BeHe₃⁹⁺ as an irregular cluster: a two-sided bound from Temple's inequality, with the next level bounded by Sturmians

An electron moves around these fixed nuclei, with positions (x, y, z) in bohr:
  1: charge 4 at (0.08, −0.14, 0.03)
  2: charge 2 at (−0.37, 0.24, −0.33)
  3: charge 2 at (−0.59, 0.37, 0.14)
  4: charge 2 at (0.36, 0.52, −0.04)
E is the ground-state energy. In atomic units, without the constant repulsion between the nuclei, H = −∇²/2 + V, where V is the sum over the nuclei of −(charge)/(distance from the nucleus). Write Δ for ∇².
A variational calculation with many Gaussians gives E ≈ −16.604 (computed). It guides the search, but the proof does not rely on it. The task is to bound E from both sides, without a basis set. Proved bounds are rounded outwards at each step, and the window comes from the printed bounds.

Let E₁ be the next level. On these states (H − E)(H − E₁) ≥ 0, as no level lies between. For a trial state with mean ⟨H⟩ < E₁ and variance σ² = ⟨H²⟩ − ⟨H⟩², that gives
  ⟨H⟩ − σ²/(E₁ − ⟨H⟩) ≤ E ≤ ⟨H⟩ (Temple's inequality).
E₁ may be replaced by a proved lower bound that is still above ⟨H⟩, but not by a variational estimate, which is too high. So first bound E₁ from below.

Let T = (k² − ∇²)/2. By the Birman–Schwinger principle, H has as many levels below −k²/2 as −kT⁻¹V has eigenvalues above k. For one nucleus of charge Z, that operator's eigenvalues are Z/n, and its eigenfunctions are the Sturmians of shell n, which are hydrogen-like orbitals that all have the exponent k. Keep the shells n ≤ N on each nucleus, and raise its other eigenvalues to Z/(N + 1). In the inner product ⟨f|T|g⟩, that gives
  −kT⁻¹V ≤ C + F,
where the number C is the sum of Z/(N + 1) over the nuclei, and F is the sum of Z(1/n − 1/(N + 1)) times the projection on each shell that is kept. F has finite rank, so its eigenvalues are those of a small matrix of the Sturmians' overlaps. These are polynomials times exponentials, such as (1 + kR) exp(−kR) for two 1s Sturmians a distance R apart. If C plus F's second largest eigenvalue on these states is at most k, then E₁ ≥ −k²/2. Here are the smallest such k, rounded up, as shells are added:
  N | size of the matrix | C | k | F's two largest eigenvalues | −k²/2, rounded down
  1 | 4 | 5.000 | 6.16 | 2.024, 1.150 | −19.0
  2 | 20 | 3.333 | 5.2 | 2.958, 1.863 | −13.6
  3 | 56 | 2.500 | 4.95 | 3.710, 2.442 | −12.3
At k = 4.95, the condition was verified in interval arithmetic, which proves E₁ ≥ −12.3.

Terms that are alike share a coefficient, and are written as sums:
  Σ is over all the nuclei
  Σ_A is over nucleus 1
  Σ_C is over nucleus 3
  Σ_D is over nucleus 4
  Σ_K is over the pair (2, 3), 0.53 apart
  Σ_L is over the pair (1, 2), 0.69 apart
  Σ_M is over the pair (1, 4), 0.72 apart
  Σ_N is over the pair (1, 3), 0.85 apart
  Σ_O is over the pair (2, 4), 0.83 apart
  Σ_P is over the pair (3, 4), 0.98 apart
  Σ_U is over the triple (1, 2, 4)
Inside a sum, a, b and d are the electron's distances from the first, second and third nucleus. So |∇a| = 1 and Δa = 2/a, and c = ∇a·∇b is the cosine of the angle between the directions to the two nuclei. Also r² = x² + y² + z².

Now take ψ = P, with P a combination of Slater-like functions, so that Hψ = VP − ΔP/2. The variance is the mean square of Hψ/ψ − ⟨H⟩, the deviation of the local energy. The tables of regions show where that is large, but do not steer the search. Each round scans a fixed list of functions, with exponents and constants sized from the variational calculation, skipping any that are nearly combinations of those in use. Of the candidates that do not raise ⟨H⟩ too far, it keeps the one that gives the least σ². The others shown are sampled afterwards, favouring a low σ² or ⟨H⟩ but leaving out near-ties with the one kept. These rounds are only computed, and the last state is then treated rigorously.

Using the computed E, draw an exponent at random near 0.9√(−2E), and round it. Start with equal orbitals on all the nuclei, P = Σ(exp(−5.4a)).
Then ⟨H⟩ ≈ −13.16 and σ² ≈ 180. Temple's correction is about 180/0.86 ≈ 210.

Round 1. The variance comes from these regions:
  region | probability | share of σ² | mean deviation there
  within 0.2 of nucleus 1 | 7% | 3% | −1
  within 0.2 of nucleus 2 | 8% | 25% | 11
  within 0.2 of nucleus 3 | 8% | 28% | 14
  within 0.2 of nucleus 4 | 7% | 31% | 17
  in between | 62% | 12% | −4
  over 0.5 from every nucleus | 8% | 1% | −5
Some of the candidates have these Laplacians:
  f = Σ_M(exp(−2.7a − 2.7b)), Δf = Σ_M((−5.4/a − 5.4/b + 14.58(1 + c)) exp(−2.7a − 2.7b)).
  f = Σ_N(exp(−4.32a − 1.08b)), Δf = Σ_N((−8.64/a − 2.16/b + 1.1664(17 + 8c)) exp(−4.32a − 1.08b)).
  f = Σ_O((a − b)² exp(−2.7a − 2.7b)), Δf = Σ_O((4(a − b)/a − 5.4(a − b)²/a − 4(a − b)/b − 5.4(a − b)²/b + 4(1 − c) + 14.58(1 + c)(a − b)²) exp(−2.7a − 2.7b)).
  f = Σ_O((a + b)² exp(−2.7a − 2.7b)), Δf = Σ_O((4(a + b)/a − 5.4(a + b)²/a + 4(a + b)/b − 5.4(a + b)²/b + 4(1 + c) − 21.6(1 + c)(a + b) + 14.58(1 + c)(a + b)²) exp(−2.7a − 2.7b)).
  f = Σ_N((b² − a²) exp(−10b)), Δf = Σ_N((20a²/b − 60b − 100a² + 40ac + 100b²) exp(−10b)).
  f = Σ_P(ab exp(−2.7a − 2.7b)), Δf = Σ_P((2a/b + 2b/a − 5.4a(2 + c) − 5.4b(2 + c) + 2c + 14.58ab(1 + c)) exp(−2.7a − 2.7b)).
With the coefficients that minimize σ² for each of the 90 candidates, the results include:
  function | its coefficient | ⟨H⟩ | σ²
  Σ_M(exp(−2.7a − 2.7b)) | 52 | −14.26 | 29.6
  Σ_N(exp(−4.32a − 1.08b)) | 52 | −16.20 | 7.78
  Σ_O((a − b)² exp(−2.7a − 2.7b)) | −9.3 | −14.15 | 130
  Σ_O((a + b)² exp(−2.7a − 2.7b)) | 18 | −13.93 | 15.5
  Σ_N((b² − a²) exp(−10b)) | 0.63 | −13.60 | 139
  Σ_P(ab exp(−2.7a − 2.7b)) | 43 | −14.20 | 15.9
Keep Σ_N(exp(−4.32a − 1.08b)). Rounded, P = Σ(exp(−5.4a)) + 50 Σ_N(exp(−4.32a − 1.08b)).
Then ⟨H⟩ ≈ −16.2 and σ² ≈ 7.8. Temple's correction is about 7.8/3.9 ≈ 2.0.

Round 2. The variance comes from these regions:
  region | probability | share of σ² | mean deviation there
  within 0.2 of nucleus 1 | 25% | 49% | 2.2
  within 0.2 of nucleus 2 | 1% | 4% | −6
  within 0.2 of nucleus 3 | 1% | 1% | 0.9
  within 0.2 of nucleus 4 | under 0.5% | 2% | −3
  in between | 64% | 41% | −0.6
  over 0.5 from every nucleus | 9% | 3% | −1.0
Some of the candidates have these Laplacians:
  f = Σ_N(exp(−5.4b)/(0.3 + a)), Δf = Σ_N((−10.8/(b(0.3 + a)) + 29.16/(0.3 + a) − 2/(a(0.3 + a)²) + 10.8c/(0.3 + a)² + 2/(0.3 + a)³) exp(−5.4b)).
  f = Σ_D(exp(−5.4a)/(1 + a)), Δf = Σ_D((−10.8/(a(1 + a)) + 29.16/(1 + a) − 2/(a(1 + a)²) + 10.8/(1 + a)² + 2/(1 + a)³) exp(−5.4a)).
  f = Σ_A(a exp(−5.4a)), Δf = Σ_A((2/a − 21.6 + 29.16a) exp(−5.4a)).
  f = Σ_K((b − a) exp(−5.4b)), Δf = Σ_K((−2/a + 2/b − 10.8(b − a)/b + 10.8(c − 1) + 29.16(b − a)) exp(−5.4b)).
With the coefficients that minimize σ² for each of the 89 candidates, the results include:
  function | its coefficient | ⟨H⟩ | σ²
  Σ_N(exp(−5.4b)/(0.3 + a)) | no gain (meaning under about 1%)
  Σ_D(exp(−5.4a)/(1 + a)) | no gain
  Σ_A(a exp(−5.4a)) | 9.1 | −16.32 | 4.36
  Σ_U(exp(−1.8a − 1.8b − 1.8d)) | 32 | −16.50 | 2.34
  Σ_K((b − a) exp(−5.4b)) | 0.80 | −16.22 | 7.61
Keep Σ_U(exp(−1.8a − 1.8b − 1.8d)). Rounded, P = Σ(exp(−5.4a)) + 40 Σ_N(exp(−4.32a − 1.08b)) + 30 Σ_U(exp(−1.8a − 1.8b − 1.8d)).
Then ⟨H⟩ ≈ −16.50 and σ² ≈ 2.4. Temple's correction is about 2.4/4.2 ≈ 0.57.

Round 3. The variance comes from these regions:
  region | probability | share of σ² | mean deviation there
  within 0.2 of nucleus 1 | 19% | 32% | 0.3
  within 0.2 of nucleus 2 | 2% | 3% | −1.6
  within 0.2 of nucleus 3 | 1% | 2% | −1.3
  within 0.2 of nucleus 4 | 1% | 4% | 1.6
  in between | 68% | 56% | within ±0.05
  over 0.5 from every nucleus | 9% | 3% | −0.7
Some of the candidates have these Laplacians:
  f = Σ_M(a exp(−5.4b)), Δf = Σ_M((2/a − 10.8a/b + 29.16a − 10.8c) exp(−5.4b)).
  f = Σ_N(exp(−5.4a − 2.7b)), Δf = Σ_N((−10.8/a − 5.4/b + 7.29(5 + 4c)) exp(−5.4a − 2.7b)).
  f = Σ_N((a + b)² exp(−2.7a − 2.7b)), Δf = Σ_N((4(a + b)/a − 5.4(a + b)²/a + 4(a + b)/b − 5.4(a + b)²/b + 4(1 + c) − 21.6(1 + c)(a + b) + 14.58(1 + c)(a + b)²) exp(−2.7a − 2.7b)).
With the coefficients that minimize σ² for each of the 88 candidates, the results include:
  function | its coefficient | ⟨H⟩ | σ²
  Σ_M(a exp(−5.4b)) | −0.57 | −16.504 | 2.27
  Σ_O((a − b)² exp(−2.7a − 2.7b)) | no gain
  Σ_N(exp(−5.4a − 2.7b)) | −48 | −16.540 | 1.09
  Σ_N((a + b)² exp(−2.7a − 2.7b)) | 7.0 | −16.520 | 1.75
Keep Σ_N(exp(−5.4a − 2.7b)). Rounded, P = Σ(exp(−5.4a)) + 50 Σ_N(exp(−4.32a − 1.08b)) + 20 Σ_U(exp(−1.8a − 1.8b − 1.8d)) − 50 Σ_N(exp(−5.4a − 2.7b)).
Then ⟨H⟩ ≈ −16.55 and σ² ≈ 1.1. Temple's correction is about 1.1/4.3 ≈ 0.26.

Round 4. The variance comes from these regions:
  region | probability | share of σ² | mean deviation there
  within 0.2 of nucleus 1 | 19% | 21% | within ±0.05
  within 0.2 of nucleus 2 | 1% | 6% | −1.8
  within 0.2 of nucleus 3 | 1% | 7% | −1.9
  within 0.2 of nucleus 4 | 1% | 7% | 1.0
  in between | 67% | 53% | within ±0.05
  over 0.5 from every nucleus | 11% | 6% | within ±0.05
Some of the candidates have these Laplacians:
  f = Σ_M(ab exp(−7.5a − 7.5b)), Δf = Σ_M((2a/b + 2b/a − 15a(2 + c) − 15b(2 + c) + 2c + 112.5ab(1 + c)) exp(−7.5a − 7.5b)).
  f = Σ_O(exp(−7.5a − 7.5b)), Δf = Σ_O((−15/a − 15/b + 112.5(1 + c)) exp(−7.5a − 7.5b)).
  f = Σ_N(b exp(−5.4a)), Δf = Σ_N((2/b − 10.8b/a + 29.16b − 10.8c) exp(−5.4a)).
  f = x² exp(−5.4√(0.3 + r²))/(0.3 + r²), Δf = (2/(0.3 + r²) − 37.8x²/((0.3 + r²)√(0.3 + r²)) − 14x²/(0.3 + r²)² + 29.16r²x²/(0.3 + r²)² + 27r²x²/((0.3 + r²)²√(0.3 + r²)) + 8r²x²/(0.3 + r²)³) exp(−5.4√(0.3 + r²)).
  f = Σ_K(ab exp(−7.5a − 7.5b)), Δf = Σ_K((2a/b + 2b/a − 15a(2 + c) − 15b(2 + c) + 2c + 112.5ab(1 + c)) exp(−7.5a − 7.5b)).
  f = Σ_L((a² − b²) exp(−15a)), Δf = Σ_L((−90a + 30b²/a + 225a² − 225b² + 60bc) exp(−15a)).
With the coefficients that minimize σ² for each of the 87 candidates, the results include:
  function | its coefficient | ⟨H⟩ | σ²
  Σ_M(ab exp(−7.5a − 7.5b)) | no gain
  Σ_O(exp(−7.5a − 7.5b)) | −78 | −16.550 | 1.02
  Σ_N(b exp(−5.4a)) | 3.7 | −16.550 | 0.699
  x² exp(−5.4√(0.3 + r²))/(0.3 + r²) | 33 | −16.556 | 0.849
  Σ_K(ab exp(−7.5a − 7.5b)) | 180 | −16.558 | 0.941
  Σ_L((a² − b²) exp(−15a)) | −0.92 | −16.546 | 0.909
Keep Σ_N(b exp(−5.4a)). Rounded, P = Σ(exp(−5.4a)) + 50 Σ_N(exp(−4.32a − 1.08b)) + 30 Σ_U(exp(−1.8a − 1.8b − 1.8d)) − 47 Σ_N(exp(−5.4a − 2.7b)) + 4 Σ_N(b exp(−5.4a)).
Then ⟨H⟩ ≈ −16.55 and σ² ≈ 0.71. Temple's correction is about 0.71/4.3 ≈ 0.17.

Round 5. The variance comes from these regions:
  region | probability | share of σ² | mean deviation there
  within 0.2 of nucleus 1 | 20% | 5% | 0.25
  within 0.2 of nucleus 2 | 1% | 8% | −1.7
  within 0.2 of nucleus 3 | under 0.5% | 10% | −3.0
  within 0.2 of nucleus 4 | 1% | 6% | 1.0
  in between | 67% | 67% | within ±0.05
  over 0.5 from every nucleus | 11% | 4% | within ±0.05
Some of the candidates have these Laplacians:
  f = Σ_C(exp(−15a)), Δf = Σ_C((225 − 30/a) exp(−15a)).
  f = z exp(−5.4√(0.3 + r²))/(0.3 + r²), Δf = (−27z/((0.3 + r²)√(0.3 + r²)) − 10z/(0.3 + r²)² + 29.16r²z/(0.3 + r²)² + 27r²z/((0.3 + r²)²√(0.3 + r²)) + 8r²z/(0.3 + r²)³) exp(−5.4√(0.3 + r²)).
With the coefficients that minimize σ² for each of the 86 candidates, the results include:
  function | its coefficient | ⟨H⟩ | σ²
  x² exp(−5.4√(0.3 + r²))/(0.3 + r²) | 35 | −16.566 | 0.509
  Σ_O(exp(−7.5a − 7.5b)) | −120 | −16.561 | 0.586
  Σ_C(exp(−15a)) | −0.084 | −16.552 | 0.689
  z exp(−5.4√(0.3 + r²))/(0.3 + r²) | no gain
Keep x² exp(−5.4√(0.3 + r²))/(0.3 + r²). Rounded, P = Σ(exp(−5.4a)) + 50 Σ_N(exp(−4.32a − 1.08b)) + 30 Σ_U(exp(−1.8a − 1.8b − 1.8d)) − 40 Σ_N(exp(−5.4a − 2.7b)) + 3.4 Σ_N(b exp(−5.4a)) + 40x² exp(−5.4√(0.3 + r²))/(0.3 + r²).
Then ⟨H⟩ ≈ −16.57 and σ² ≈ 0.52. Temple's correction is about 0.52/4.3 ≈ 0.12.

Round 6. The variance comes from these regions:
  region | probability | share of σ² | mean deviation there
  within 0.2 of nucleus 1 | 19% | 4% | 0.05
  within 0.2 of nucleus 2 | 2% | 12% | −1.8
  within 0.2 of nucleus 3 | under 0.5% | 11% | −2.8
  within 0.2 of nucleus 4 | 1% | 6% | 0.8
  in between | 67% | 59% | within ±0.05
  over 0.5 from every nucleus | 11% | 8% | 0.1
Some of the candidates have these Laplacians:
  f = Σ_O(exp(−2.7a − 5.4b)), Δf = Σ_O((−5.4/a − 10.8/b + 7.29(5 + 4c)) exp(−2.7a − 5.4b)).
  f = y² exp(−10√(0.1 + r²)), Δf = (2 + 100r²y²/(0.1 + r²) + 10r²y²/((0.1 + r²)√(0.1 + r²)) − 70y²/√(0.1 + r²)) exp(−10√(0.1 + r²)).
With the coefficients that minimize σ² for each of the 85 candidates, the results include:
  function | its coefficient | ⟨H⟩ | σ²
  Σ_O(exp(−2.7a − 5.4b)) | −4.6 | −16.575 | 0.418
  y² exp(−10√(0.1 + r²)) | no gain
  Σ_K(ab exp(−7.5a − 7.5b)) | 150 | −16.576 | 0.440
Keep Σ_O(exp(−2.7a − 5.4b)). Rounded, P = Σ(exp(−5.4a)) + 40 Σ_N(exp(−4.32a − 1.08b)) + 25 Σ_U(exp(−1.8a − 1.8b − 1.8d)) − 34 Σ_N(exp(−5.4a − 2.7b)) + 3 Σ_N(b exp(−5.4a)) + 30x² exp(−5.4√(0.3 + r²))/(0.3 + r²) − 5 Σ_O(exp(−2.7a − 5.4b)).
Then ⟨H⟩ ≈ −16.574 and σ² ≈ 0.42. Temple's correction is about 0.42/4.3 ≈ 0.098.

Round 7. The variance comes from these regions:
  region | probability | share of σ² | mean deviation there
  within 0.2 of nucleus 1 | 19% | 5% | 0.09
  within 0.2 of nucleus 2 | 1% | 10% | −1.2
  within 0.2 of nucleus 3 | 1% | 14% | −1.7
  within 0.2 of nucleus 4 | 1% | 2% | −0.7
  in between | 67% | 60% | within ±0.05
  over 0.5 from every nucleus | 11% | 9% | 0.2
Some of the candidates have these Laplacians:
  f = Σ_O(exp(−5.4a − 2.7b)), Δf = Σ_O((−10.8/a − 5.4/b + 7.29(5 + 4c)) exp(−5.4a − 2.7b)).
  f = Σ_C(a² exp(−10a)), Δf = Σ_C((6 − 60a + 100a²) exp(−10a)).
  f = Σ_K(b exp(−5.4a)), Δf = Σ_K((2/b − 10.8b/a + 29.16b − 10.8c) exp(−5.4a)).
With the coefficients that minimize σ² for each of the 84 candidates, the results include:
  function | its coefficient | ⟨H⟩ | σ²
  Σ_K(ab exp(−7.5a − 7.5b)) | 170 | −16.589 | 0.276
  Σ_N((b² − a²) exp(−10b)) | 0.29 | −16.580 | 0.367
  Σ_O(exp(−5.4a − 2.7b)) | −1.1 | −16.576 | 0.413
  Σ_C(a² exp(−10a)) | 16 | −16.582 | 0.370
  Σ_K(b exp(−5.4a)) | no gain
Keep Σ_K(ab exp(−7.5a − 7.5b)). Rounded, P = Σ(exp(−5.4a)) + 31 Σ_N(exp(−4.32a − 1.08b)) + 20 Σ_U(exp(−1.8a − 1.8b − 1.8d)) − 27 Σ_N(exp(−5.4a − 2.7b)) + 2 Σ_N(b exp(−5.4a)) + 20x² exp(−5.4√(0.3 + r²))/(0.3 + r²) − 5 Σ_O(exp(−2.7a − 5.4b)) + 200 Σ_K(ab exp(−7.5a − 7.5b)).
Then ⟨H⟩ ≈ −16.590 and σ² ≈ 0.28. Temple's correction is about 0.28/4.3 ≈ 0.065.
In one more round, the best candidate cuts σ² by less than 13%, so stop here.

For the last state kept, integration with interval arithmetic on boxes, with separate bounds at the nuclei and far away, gives −16.5942 ≤ ⟨H⟩ ≤ −16.5852 and σ² ≤ 0.287. Temple's correction is at most 0.287/4.28 ≤ 0.0671, which proves −16.6613 ≤ E ≤ −16.5852, a window of 0.076.